Delsarte–Yudin bounds for 46 pure states on ℂP⁷ with the image-screened repulsion 1/r − 1/√(r² + 0.25)

N = 46 pure states of a system with 8 levels act as classical particles. Unit vectors x and y have the distance r = √(1 − |⟨x,y⟩|²). The energy E sums 1/r − 1/√(r² + 0.25) over all 1035 pairs, and E₀ is its minimum.

Bounds are rounded outwards (lower ones down, upper ones up). Gaps come from the printed bounds.

Write 1/r − 1/√(r² + 0.25) as f(t), with t = |⟨x,y⟩|². The zonal polynomials of ℂP⁷ are P₁ = (8t − 1)/7, P₂ = (45t² − 18t + 1)/28, P₃ = (220t³ − 165t² + 30t − 1)/84, P₄ = (1001t⁴ − 1144t³ + 396t² − 44t + 1)/210, … By the addition theorem, each structure factor S_k = 1 + (1/23) Σ_pairs P_k(t) is a sum of squares. For h = Σ c_k P_k,
E = 1058 c₀ − 23 h(1) + Σ_pairs (f − h) + 23 Σ_(k≥1) c_k S_k,
so E₀ ≥ 1058 c₀ − 23 h(1) if h ≤ f and c₁, c₂, … ≥ 0.

Where should h touch f? The uniform moments are ⟨t^j⟩ = 1/8, 1/36, … If S₁ to S_m vanished, a particle's 45 partners would have Σ t^j = 46⟨t^j⟩ − 1 = 19/4, 5/18, … up to j = m. Rule m, the Gauss or Radau quadrature for these sums, puts w partners at each root t of a polynomial. As f's derivatives are nonnegative, its Hermite interpolant there is an h ≤ f. Each has c_k ≥ 0, and proves E₀ ≥ 23 Σ w f. The last column is the rule's own 1 + Σ w P_(m+1)(t), which no real configuration can make negative. All entries are calculated from the unrounded t and w.
m | polynomial | t (w) | f(t) | lower bound | S_(m+1)
1 | 180t − 19 | 0.106 (45) | 0.1226 | 126.8864 | 0.36
At m = 2 the rule needs w = −36 at t = 0. Rule 1 has S₃ = 1.3, S₄ = 0.90, S₅ = 1.0, S₆ = 1.0, S₇ = 0.99, and nothing negative up to k = 12, so by duality those degrees add nothing.

The tangent at t = 0.1 is, to 7 decimals,
h = 0.1215877 + 0.1801701(t − 0.1)
= 0.1035707 + 0.1801701t
= 0.126092 + 0.1576488 P₁.
Here f − h = (t − 0.1)² f⁽²⁾(ξ)/2 ≥ 0, h(1) = 0.2837408 and E₀ ≥ 126.879.

The best of 1000 numerical descents has, numerically, 46 inequivalent sites, with t from 0.015 to 0.150. Its verified energy gives 126.8864 ≤ E₀ ≤ 126.9703. Random positions average 134.730, so the correlation energy (the amount that the upper bound saves) is 7.760. Relative to the correlation energy, the gap is 1.1% at degree 1.

Of the remaining gap of 0.0839, Σ (f − h) supplies 98.6% (all shares are uncertified, and from unrounded values). Here the trial's pairs are assigned to the relaxed optimum's nearest shell in t:
r | partners, relaxed | partners, trial | share of gap
0.946 | 45.0 | 45 | 98.6%
The S_k supply 1.4%. Forbidding P_k at degree 1 adds the last column to the relative gap. A 0 means zero within the solvers' tolerance.
k | c_k | relaxed S_k | trial S_k | share of gap | loss
1 | 0.160 | 0 | 0.00033 | 1.4% | 227%

No slack term can exceed the gap, so a ground state has every r ≥ 0.67 (by interval bounds on the last f − h; the trial's least is 0.922) and S₁ ≤ 0.0839/(23c₁) ≤ 0.023.